A donor in a prolate valley

The masses along x, y and z are 1, 1 and 10. In effective atomic units H = ½p_x² + ½p_y² + 0.05p_z² − 1/r. Enclose E, the second level with L_z = m = 1 and even parity under z → −z, in the 3D continuum.

Bounds are rounded outwards (lower ones down, upper ones up). Gaps and percentages come from the printed numbers.

Lowering every inverse mass to 0.1 leaves a Coulomb level with n = 3, so E ≥ −1/(2·0.1·3²) ≥ −0.55556.

To prove E ≥ ε, show that H − ε has at most one negative eigenvalue. For a share t of the kinetic energy, write H − ε = [t(p² + λ²)/2 − 1/r] + W. The bracket is diagonal in the Sturmians, which are Coulomb functions with the common exponent λ and ⟨1/r⟩ = 1. Its entries are tλn − 1, with n = radial nodes + ℓ + 1, so only the first few are negative. W is a sum of squares ‖Xψ‖². Projecting each Xψ on a few Sturmians can only lower it, and leaves a finite matrix (Bazley–Fox).

Take t = 0.1, λ = 1.65 and ε = −0.13613, so that W = 0.45(p_x² + p_y²) + 0.000005. Drop the last term, which is positive. Let c₁ to c₉ be ψ's coefficients on (nℓ) = 2p, 3p, 4p, 4f, 5p, 5f, 6p, 6f, 6h. The bracket is nonnegative on all others, and on these it gives
  −0.67c₁² − 0.505c₂² − 0.34c₃² − 0.34c₄² − 0.175c₅² − 0.175c₆² − 0.01c₇² − 0.01c₈² − 0.01c₉².
Projected on n ≤ 5, the term in p_x² + p_y² adds
  1.1756(c₁ + (9/19)c₂ − (2√10/95)c₃ + 0.37274c₄ − (√5/19)c₅ + (4√30/133)c₆ − (√35/95)c₇ + 0.069888c₈)²
  + 1.4068(c₂ + (√10/6)c₃ − (√15/126)c₄ − (√5/9)c₅ + (4√30/63)c₆ − (√35/45)c₇ + (4√15/105)c₈)²
  + 1.4850(c₃ − (√6/42)c₄ + (4√2/15)c₅ − (2√3/105)c₆ − (√14/15)c₇ + (4√6/35)c₈)²
  + 1.3153(c₄ + (5√2/62)c₆ − (7/62)c₈ + (5√14/31)c₉)²
  + 1.1088(c₅ − (√6/28)c₆ + (2√7/7)c₇ − (3√3/28)c₈)²
  + 0.51325(c₆ + (√2/3)c₈ − (√7/15)c₉)²
  + 0.37125(c₇)²
  + 0.37125(c₈)²
  + 0.37125(c₉)².
The sum has the diagonal 0.506, 1.17, 1.54, 1.15, 1.25, 0.567, 1.12, 0.683, 0.856. Eliminating c₉ down to c₁ gives the pivots 0.856, 0.663, 0.988, 0.418, 0.623, 0.287, 0.405, −0.281, 0.428. With only one negative pivot, E ≥ −0.13613.

Now every square is projected on n ≤ N + 1 and ℓ ≤ max ℓ + 1. The upper bound is Rayleigh–Ritz's on n ≤ N, with its own λ, and both are checked in interval arithmetic.
N | max ℓ | functions | λ | t | lower | upper | gap/binding | seconds, given λ
3 | 2 | 2 | 1.7 | 0.099 | −0.151 | −0.067 | 0.89 | 0.07
4 | 3 | 4 | 1.6 | 0.099 | −0.132 | −0.073 | 0.63 | 0.04
6 | 5 | 9 | 1.6 | 0.087 | −0.113 | −0.0864 | 0.28 | 0.05
8 | 7 | 16 | 1.2 | 0.099 | −0.0993 | −0.0916 | 0.082 | 0.05
11 | 10 | 30 | 1.2 | 0.099 | −0.09509 | −0.09356 | 0.016 | 0.05
15 | 11 | 54 | 1.5 | 0.084 | −0.09452 | −0.09415 | 0.0039 | 0.09
21 | 13 | 98 | 1.5 | 0.083 | −0.094388 | −0.094301 | 9.2e-4 | 0.1
29 | 16 | 168 | 1.2 | 0.099 | −0.0943584 | −0.094338 | 2.2e-4 | 0.1
41 | 20 | 310 | 1.2 | 0.099 | −0.09435095 | −0.09434980 | 1.2e-5 | 0.3
57 | 25 | 572 | 1.5 | 0.083 | −0.094350522 | −0.094350506 | 1.7e-7 | 0.8
The binding energy obeys 0.094350506 ≤ −E ≤ 0.094350522, and relative gaps use its lower end. The earlier lower bounds fall short of the best upper one by 489% (heaviest mass) and 44% (the worked projection).

At N = 41 and ε = −0.09435095, W = 0.4505(p_x² + p_y²) + 0.0005p_z² + 0.02307095. Without the term in p_x² + p_y², the bound is −0.57; without p_z², the bound is −0.09460.

Keeping only the lowest angular momenta, at N = 41 and the same λ, with t searched afresh:
max ℓ | its weight in ψ at N = 57 (uncertified) | lower | upper
1 | 0.6047 | none found | −0.0677
3 | 0.2200 | none found | −0.0801
5 | 0.1195 | −0.112 | −0.0881
7 | 0.0408 | −0.0983 | −0.0921
9 | 0.0113 | −0.09521 | −0.09367

The best Ritz function's moments (uncertified) are ⟨1/r⟩ ≈ 0.189, ⟨x² + y²⟩ ≈ 41.8, ⟨z²⟩ ≈ 10.0, ⟨p_x² + p_y²⟩ ≈ 0.141 and ⟨p_z²⟩ ≈ 0.479.

Other levels, bounded the same way:
sector | level | lower | upper | level − E ≥ | ≤
m = 0, even in z | 1 | −0.922393 | −0.922383 | −0.828043 | −0.828032
m = 0, odd in z | 1 | −0.395371 | −0.395356 | −0.301021 | −0.301005
m = 1, odd in z | 1 | −0.117343 | −0.117339 | −0.022993 | −0.022988
m = 1, even in z | 1 | −0.173774 | −0.173772 | −0.079424 | −0.079421

Varying the mass along z:
mass along z | binding at least | at most
3 | 0.069820 | 0.069822
7 | 0.086093 | 0.086096
10 | 0.094350 | 0.094351
14 | 0.102587 | 0.102588